4 + 2 + 1 unequal charges on the sphere S² with the Coulomb repulsion 1/r

7 classical particles lie on the unit sphere in ℝ³: 4 of kind A with charge q = 1, 2 of kind B with charge q = 6 and 1 of kind C with charge q = 10. A pair at chord distance r has the energy qq′ times 1/r. Enclose the lowest total energy E₀.

Bounds are rounded outwards (lower ones down, upper ones up). Unless stated otherwise, gaps come from the printed bounds.

With t = x·y = 1 − r²/2, two unit charges have f(t) = 1/(2 − 2t)^(1/2). The zonal polynomials of S² are P₁ = t, P₂ = (3t² − 1)/2, P₃ = (5t³ − 3t)/2, P₄ = (35t⁴ − 30t² + 3)/8, … By the addition theorem, Σ_ij z_i z_j P_k(t_ij) ≥ 0 for any weights z.

First take z = q. Then any h = Σ c_k P_k ≤ f with c₁, c₂, … ≥ 0 gives E₀ ≥ [676c₀ − 176h(1)]/2, as Σq = 26 and Σq² = 176. That is the Delsarte–Yudin problem for M = 169/44 ≈ 3.841 equal particles. If their low multipoles vanished, a particle's partners would have Σ t^j = M⟨t^j⟩ − 1, with the uniform average ⟨t^j⟩, that is −1, 0.2803, … The best h of degree m touches f at the nodes t of their Gauss or Radau rule, with weights w, and proves 88 Σ w f. The table uses the unrounded t and w.
m | t (w) | f(t) | lower bound
1 | −0.352 (2.84) | 0.6081 | 152.03

A single h touches f at the same t for all pairs, whatever their charges. Instead give pairs of the kinds a and b their own h_ab = c_ab + Σ G_k[a, b] P_k ≤ f. If the matrices G_k are positive semidefinite, each multipole term T_k = ½ Σ_ij q_i q_j G_k[a_i, a_j] P_k(t_ij) is nonnegative, and E is a constant plus Σ_pairs qq′(f − h_ab) + Σ T_k. A certificate of degree 3, checked in interval arithmetic, is
h_AA = 0.8089 + 0.5863 P₁ + 0.4392 P₂ + 0.1864 P₃
h_AB = 0.78492 + 0.4137 P₁ + 0.1581 P₂ + 0.0294 P₃
h_AC = 0.73868 + 0.3155 P₁ + 0.0644 P₂ − 0.0124 P₃
h_BB = 0.72676 + 0.292 P₁ + 0.057 P₂ + 0.0047 P₃
h_BC = 0.69228 + 0.2226 P₁ + 0.0232 P₂ − 0.002 P₃
The lone C has no pair of its own, and G_k[C, C] = 0.1698, 0.0095, 0.0009. The G_k pass an exact positivity test, with determinants 9.5×10⁻¹⁰, 2.1×10⁻⁹, 5.2×10⁻¹⁰. The constant is qq′c_ab for each pair, less ½q² Σ_k G_k[a, a] for each particle:
E₀ ≥ 6 × 0.8089 + 48 × 0.78492 + 40 × 0.73868 + 36 × 0.72676 + 120 × 0.69228 − 2 × 1.2119 − 36 × 0.3537 − 50 × 0.1802 = 157.14672.

Semidefinite programs give the best certificates. The middle columns are the dual optimum's nearest shell with at least 0.05 partners, as t (partners), and are uncertified.
degree | A around A | A around B | A around C | B around B | B around C | lower bound | seconds
1 | 0.175 (3) | −0.031 (4) | −0.229 (4) | −0.287 (1) | −0.534 (2) | 154.56 | 0.1
2 | 0.543 (1.36) | 0.159 (3.77) | −0.159 (4) | −0.328 (1) | −0.58 (2) | 156.624 | 0.2
3 | 0.66 (1.48) | 0.127 (3.62) | −0.067 (3.55) | −0.314 (1) | −0.554 (2) | 157.162 | 0.3
4 | 0.691 (0.94) | 0.186 (3.4) | −0.054 (3.8) | −0.294 (1) | −0.565 (1.86) | 157.3740 | 0.4
7 | 0.685 (0.99) | 0.197 (3.29) | −0.047 (3.66) | −0.304 (1) | −0.555 (1.84) | 157.4085 | 0.7
14 | 0.685 (0.99) | 0.197 (3.29) | −0.047 (3.66) | −0.304 (1) | −0.555 (1.84) | 157.4085 | 1.2

The best of 800 numerical descents (point group Cs) has its nearest pairs in these ranges (up to four in a row).
pairs | t (partners) | energy of all such pairs
A around A | 0.67 (1), 0.59 (0.5), −0.73 (0.5), −0.89 (1) | 5.1497
A around B | 0.22 to 0.2 (3), −0.53 (1) | 35.4828
A around C | −0.004 to −0.03 (3), −0.66 (1) | 26.5770
B around B | −0.31 (1) | 22.2048
B around C | −0.55 (2) | 68.0589
So 157.4085 ≤ E₀ ≤ 157.4732. Relative to the correlation energy (the 92.53 saved over random positions), the gap is 5.9% with a single h of degree 1, and with matrices 3.1% at degree 1, 0.92% at 2, 0.34% at 3, 0.11% at 4, 0.070% at 7 and 0.070% at 14.

From unrounded values, the last gap comes from T₁ (27%), T₅ (23%), T₄ (17%), f − h on AA pairs (14%) and other terms, each no larger (19% in all). In the degree-14 certificate, the top eigenvectors of G₁, G₂, …, times the charges, weight a C 5.22, 1.55, −0.68, −1.65, 0.07 times as much as an A, against the charge ratio 10.